The mean radius and mean inverse radius of a donor with a central-cell attraction, for l = 2

One particle moves in the 3D continuum with H = −½∇² + V, where V = −1/r − exp(−r/2)/(4r). Its lowest state with angular momentum l = 2 is ψ, with energy E₀. Enclose the mean radius ⟨r⟩ and the mean inverse radius ⟨1/r⟩, using trial functions that are r² exp(−κr) times a polynomial of n terms. Bounds are rounded outwards. Widths are taken from the printed bounds; other table entries, intermediate steps and diagnostics use unrounded values.

The bound τ is rounded up, except where it multiplies another number. The table's energies E are rounded up too.

The exponential is at most 1, so V ≥ −5/(4r), and the second l = 2 level is at least that Coulomb problem's, β = −25/512.

Take the radial trial function φ = (1 + r/50)g, with g = r² exp(−3r/8). Averages over the density g²r² are [rᵏ exp(−μr)] = (243/1310720)(k + 6)!/(3/4 + μ)^(k + 7). Hφ = hg, with h = 13/(200r) − 193/3200 − 9r/6400 + (−1/(4r) − 1/200) exp(−r/2). The squared norm is 1 + 28/75 + 224/5625 = 7949/5625, while [(1 + r/50)h] ≈ 13/1600 − 4721/80000 − 1463/60000 − 7/2500 − 729/500000 − 0.0002799360 − 1.567642×10⁻⁵ ≈ −0.0798244 and [h²] ≈ 0.00451642. So E ≈ −0.056487, which before rounding leaves the variance σ² ≈ 5.2363×10⁻⁶. By Temple and Eckart, φ's angle to ψ has tan θ ≤ τ = σ/(β − E) = 0.0022883/0.0076585 ≈ 0.2988.

A small angle alone does not bound an unbounded A. But expanding ⟨ψ|A|φ⟩ about either state shows that their means differ by at most τ(Δ + Δ_ψ), where Δ and Δ_ψ are the standard deviations of A in φ and ψ. For A = r, φ has ⟨A⟩ = 77588/7949 ≈ 9.761 and ⟨A²⟩ = 864640/7949, so Δ = 3.674. The gap limits ψ's spread: Aψ's excited part has the energy ½⟨A′²⟩, so Δ_ψ² ≤ ⟨A′²⟩/(2(β − E)) ≤ 8.081². So ⟨A⟩ ≤ 9.761 + 0.2988×(3.674 + 8.081) ≈ 13.28. From below, A ≥ 0 is enough (Weinhold): ⟨A⟩ ≥ ⟨ψ|A|φ⟩²/9.761 ≥ (9.761 − 0.2988×3.674)²/(9.761(1 + τ²)) ≈ 7.058.

For A = 1/r, φ has ⟨A⟩ = 7593/63592 ≈ 0.1194 and ⟨A²⟩ = 4347/254368, so Δ = 0.05322. For l = 2, the kinetic energy T obeys T/2 − 5/(4r) ≥ −25/144, so T ≤ 2(H + 25/144), and Hardy's 1/r² ≤ 8T/25 gives Δ_ψ² ≤ 0.07496 − ⟨A⟩² ≤ 0.2612², with the lower bound found next. So ⟨A⟩ ≤ 0.1194 + 0.2988×(0.05322 + 0.2612) ≈ 0.2134. From below, A ≥ 0 is enough (Weinhold): ⟨A⟩ ≥ ⟨ψ|A|φ⟩²/0.1194 ≥ (0.1194 − 0.2988×0.05322)²/(0.1194(1 + τ²)) ≈ 0.08236.

Each row takes the round κ with the least τ, in a range set by a numerical estimate of ⟨r⟩, with round coefficients up to n = 2 and Ritz vectors beyond, all evaluated in exact rationals. The times leave out the search:
n | κ | ms | E | σ | τ | ⟨r⟩ in φ | in ψ | ⟨1/r⟩ in φ | in ψ
1 | 1/3 | 0.3 | −0.0565226 | 0.00292 | 0.380 | 10.50 | [6.7, 15.1] | 0.1111 | [0.066, 0.231]
2 | 3/8 | 0.8 | −0.0564866 | 0.00229 | 0.299 | 9.761 | [7.0, 13.3] | 0.1194 | [0.082, 0.214]
3 | 2/5 | 2 | −0.0565941 | 0.000469 | 0.0604 | 10.20 | [9.7, 11.0] | 0.1149 | [0.108, 0.134]
4 | no smaller τ found | – | – | – | – | – | – | – | –
6 | 2/5 | 5 | −0.0565948 | 0.000142 | 0.0184 | 10.21 | [10.06, 10.43] | 0.1148 | [0.1128, 0.1204]
8 | 1/2 | 9 | −0.0565948 | 3.05×10⁻⁵ | 0.00393 | 10.210 | [10.179, 10.258] | 0.1148 | [0.1144, 0.1161]
12 | 1/2 | 15 | −0.0565948 | 6.09×10⁻⁷ | 7.85×10⁻⁵ | 10.2102 | [10.2096, 10.2112] | 0.114849 | [0.114840, 0.114873]

The last intervals are 0.016% and 0.029% of their middles wide. Finite differences (uncertified) give ⟨r⟩ = 10.21 and ⟨1/r⟩ = 0.1148, and the rest of the spectrum from −0.0317, so β keeps 31% of the gap. The worked φ's true tan θ is 0.061, against 0.30. For ⟨r⟩, the true Δ_ψ is 3.92, against the last row's bound of 8.03.